A strict-correlation bound on the ground state of four electrons hopping on 8 sites of a square lattice

A finite lattice model has four spin-polarized electrons, at most one per site. The sites are A (1,0), B (0,1), C (1,1), D (2,1), E (0,2), F (1,2), G (2,2), H (0,3):

    A
  B C D
  E F G
  H

The screened pair energy 100 exp(−r/5)/r is rounded to w = 82, 53, 34, 29, 20, 17 at squared distances r² = 1, 2, 4, 5, 8, 10. An attraction −w to C (−120 on the site itself) gives the rounded site energies v = A −82, B −82, C −120, D −82, E −53, F −82, G −53, H −29. With n_i counting the particles on site i, the Hamiltonian is Ĥ = T + Σ v_i n_i + W, where W is the total repulsion and T hops with amplitude −t = −15 along the bonds AC, BC, BE, CD, CF, DG, EF, EH, FG. E₀ is its lowest eigenvalue.

Bounds are rounded outwards (lower ones down, upper ones up). Gaps come from the printed numbers.

The pair energies are
   B  C  D  E  F  G  H
A 53 82 53 29 34 29 17
B    82 34 82 53 29 34
C       82 53 82 53 29
D          29 53 82 20
E             82 34 82
F                82 53
G                   29

Upper bounds. Without hopping, the best configuration (list of occupied sites) is ABDH, with repulsion 53 + 53 + 17 + 34 + 34 + 20 = 211 and site energy −275, so E₀ ≤ −64. A trial vector from diagonalizing 70 states gives E₀ ≤ −100.77, with ⟨n⟩ = A 0.91, B 0.77, C 0.27, D 0.51, E 0.15, F 0.08, G 0.43, H 0.88. Gaps are relative to the 36.77 that hopping gains.

Lower bounds. For any potential u, Ĥ = (T + Σ (v_i + u_i) n_i) + (W − Σ u_i n_i). The first part describes free fermions, and is at least the sum of its lowest filled levels, which are rounded down here. The second is classical, and is at least its minimum over the 70 configurations.
1. Take u = 0. The filled levels sum to −137.91 − 91.08 − 88.62 − 82.00 = −399.61. The classical minimum is 191, at ABGH. So E₀ ≥ −208.61 (gap 293%).
2. Take u = −v, which leaves bare hopping. The filled levels sum to −38.58 − 19.32 − 12.82 + 0.00 = −70.72. The classical minimum is 211 − 275 = −64, at ABDH. So E₀ ≥ −134.72 (gap 92%).
3. Take the mean field of the trial occupations, Σ_{j≠i} w_ij ⟨n_j⟩, rounded and shifted: u = (35, 58, 153, 69, 123, 126, 53, 0). The filled levels sum to −50.54 − 33.36 − 29.44 − 24.41 = −137.75. The classical minimum is 381 − 471 = −90, at CDEF. So E₀ ≥ −227.75 (gap 345%).
4. Maximize over u, which is Kohn–Sham theory with the strictly correlated functional, and round: u = (33, 50, 98, 42, 41, 69, 22, 0). The filled levels sum to −66.31 − 51.19 − 46.48 − 33.77 = −197.75. The classical minimum is 280 − 194 = 86, at ABDF (tied with ABDH, ABGH, ACEG, ACGH, ADFH, BCGH and BDFH). So E₀ ≥ −111.75 (gap 30%).

Before u is rounded, mixtures of the free ground states and of the classical minima share one density, A 0.91, B 0.68, C 0.34, D 0.56, E 0.32, F 0.16, G 0.44, H 0.58 (uncertified; rounding makes them total 3.99). The determinant of the filled levels is itself a trial state, with energy at most −92.3. The gap of 10.98 has two sources: the trial vector lies 4.05 above step 4's sum of levels and 6.93 above its classical minimum. Eight of the vector's likeliest configurations are
configuration | repulsion W | Σu | W − Σu above its minimum | probability
ABDH | 53 + 53 + 17 + 34 + 34 + 20 = 211 | 125 | 0 | 0.322
ABGH | 53 + 29 + 17 + 29 + 34 + 29 = 191 | 105 | 0 | 0.237
ACGH | 82 + 29 + 17 + 53 + 29 + 29 = 239 | 153 | 0 | 0.076
ACDH | 82 + 53 + 17 + 82 + 29 + 20 = 283 | 173 | 24 | 0.049
BCDH | 82 + 34 + 34 + 82 + 29 + 20 = 281 | 190 | 5 | 0.037
ABDE | 53 + 53 + 29 + 34 + 82 + 29 = 280 | 166 | 28 | 0.035
BCGH | 82 + 29 + 34 + 53 + 29 + 29 = 256 | 170 | 0 | 0.033
ABFH | 53 + 34 + 17 + 53 + 34 + 53 = 244 | 152 | 6 | 0.032

Changing the hopping, with u optimized anew and each gap relative to that hopping's gain:
t | E₀ ≥, with u = 0 | E₀ ≥, best u | E₀ ≤ | gap
2 | −175.8 | −65.62 | −64.93 | 74%
5 | −179.8 | −72.78 | −69.54 | 58%
15 | −208.7 | −111.75 | −100.77 | 30%
50 | −358.5 | −270.68 | −251.65 | 10%
200 | −1058.9 | −972.58 | −951.12 | 2.4%